Sharing out the kinetic energy in H₄³⁺ as a piece of the diamond lattice

Nuclei 1–4, each of charge 1, are fixed at (0,1,0), (1,0,1), (2,1,2) and (3,2,1), in units of 2.5/√3. An electron in ℝ³, at distances r₁, …, r₄ from them, has H = −½Δ − 1/r₁ − 1/r₂ − 1/r₃ − 1/r₄ in atomic units. How well do fragments of fewer than 4 nuclei bound its ground energy E from below?

Bounds are rounded outwards (lower ones down, upper ones up). Gaps, and the percentages of them closed, come from the printed bounds.

The point group C₂ makes the sites within {1,4} and {2,3} equivalent. The distances are
site | to 1 | to 2 | to 3 | to 4
1 | 0 | 2.5 | 4.08 | 4.79
2 | 2.5 | 0 | 2.5 | 4.08

If H is an average of Hamiltonians with charges on fewer sites, E is at least the average of their ground energies, since H's ground state is a trial state for each of these fragments. If each fragment's weight is shared among its images under C₂, it's enough to match the total charges 2 on {1,4} and 2 on {2,3}. Single atoms do best with charge 4 each and the weights 1/2 and 1/2, which gives E ≥ −8. For more sites, a search with linear programs picks weights, and charges in steps of 0.25. Pairs are certified in spheroidal coordinates, larger fragments by Birman–Schwinger.

With nearest-neighbour pairs:
−½Δ − 2/r₁ − 2/r₂ (sites 2.5 apart) ≥ −2.898, weight 1
Its images average to H, so E ≥ −2.898.

With all pairs:
−½Δ − 2/r₁ − 2/r₃ (sites 4.08 apart) ≥ −2.499, weight 1
Its images average to H, so E ≥ −2.499.

With triples:
−½Δ − 1.25/r₁ − 1/r₂ − 1.25/r₃ (sites 2.5, 4.08, 2.5 apart) ≥ −1.647, weight 3/16
−½Δ − 1.5/r₁ − 1.25/r₂ − 1.5/r₃ ≥ −2.157, weight 3/8
−½Δ − 1.25/r₁ − 1.25/r₂ − 1.5/r₄ (sites 2.5, 4.79, 4.08 apart) ≥ −1.763, weight 7/16
The charges add up: (3/16)(1.25) + (3/8)(1.5) + (7/16)(2.75) = 2 on {1,4}; (3/16)(2.25) + (3/8)(2.75) + (7/16)(1.25) = 2 on {2,3}. So E ≥ −(3/16)(1.647) − (3/8)(2.157) − (7/16)(1.763) ≥ −1.889.

All 4 nuclei together, with 12 Sturmian shells each, give −1.6778 ≤ E ≤ −1.6717 in 2.2 s. Gaps are measured from −1.6717.
fragments | site sets tried | lower | gap/(−E) | previous gap closed | added time
atoms | 2 | −8 | 379% | – | –
nearest-neighbour pairs | 2 | −2.898 | 73% | 81% | 50 ms
all pairs | 4 | −2.499 | 49% | 33% | 0.1 s
triples | 2 | −1.889 | 13% | 74% | 16 s

By weight, the chosen pairs are 4.08 apart, against 3.41 over all 6 pairs. Searching again without one pair and its equivalents takes −2.499 to −2.660 for {1,3}. The pair bound lets each fragment choose its own state, with these uncertified moments:
state | ⟨−½Δ⟩ | ⟨1/r⟩ at 1,4 | ⟨1/r⟩ at 2,3
{1,3}, charges 2, 2 | 1.95 | 1.11 | 1.11
all 4 | 0.50 | 0.384 | 0.703
On average they pay 1.95 of kinetic energy for 4.45 of attraction, where the real state pays 0.50 for 2.2.

The nuclei repel by at least 1.898, so the −1.889 from triples, unlike the atoms' bound, puts this geometry above −0.5, the energy of hydrogen and 3 distant bare nuclei.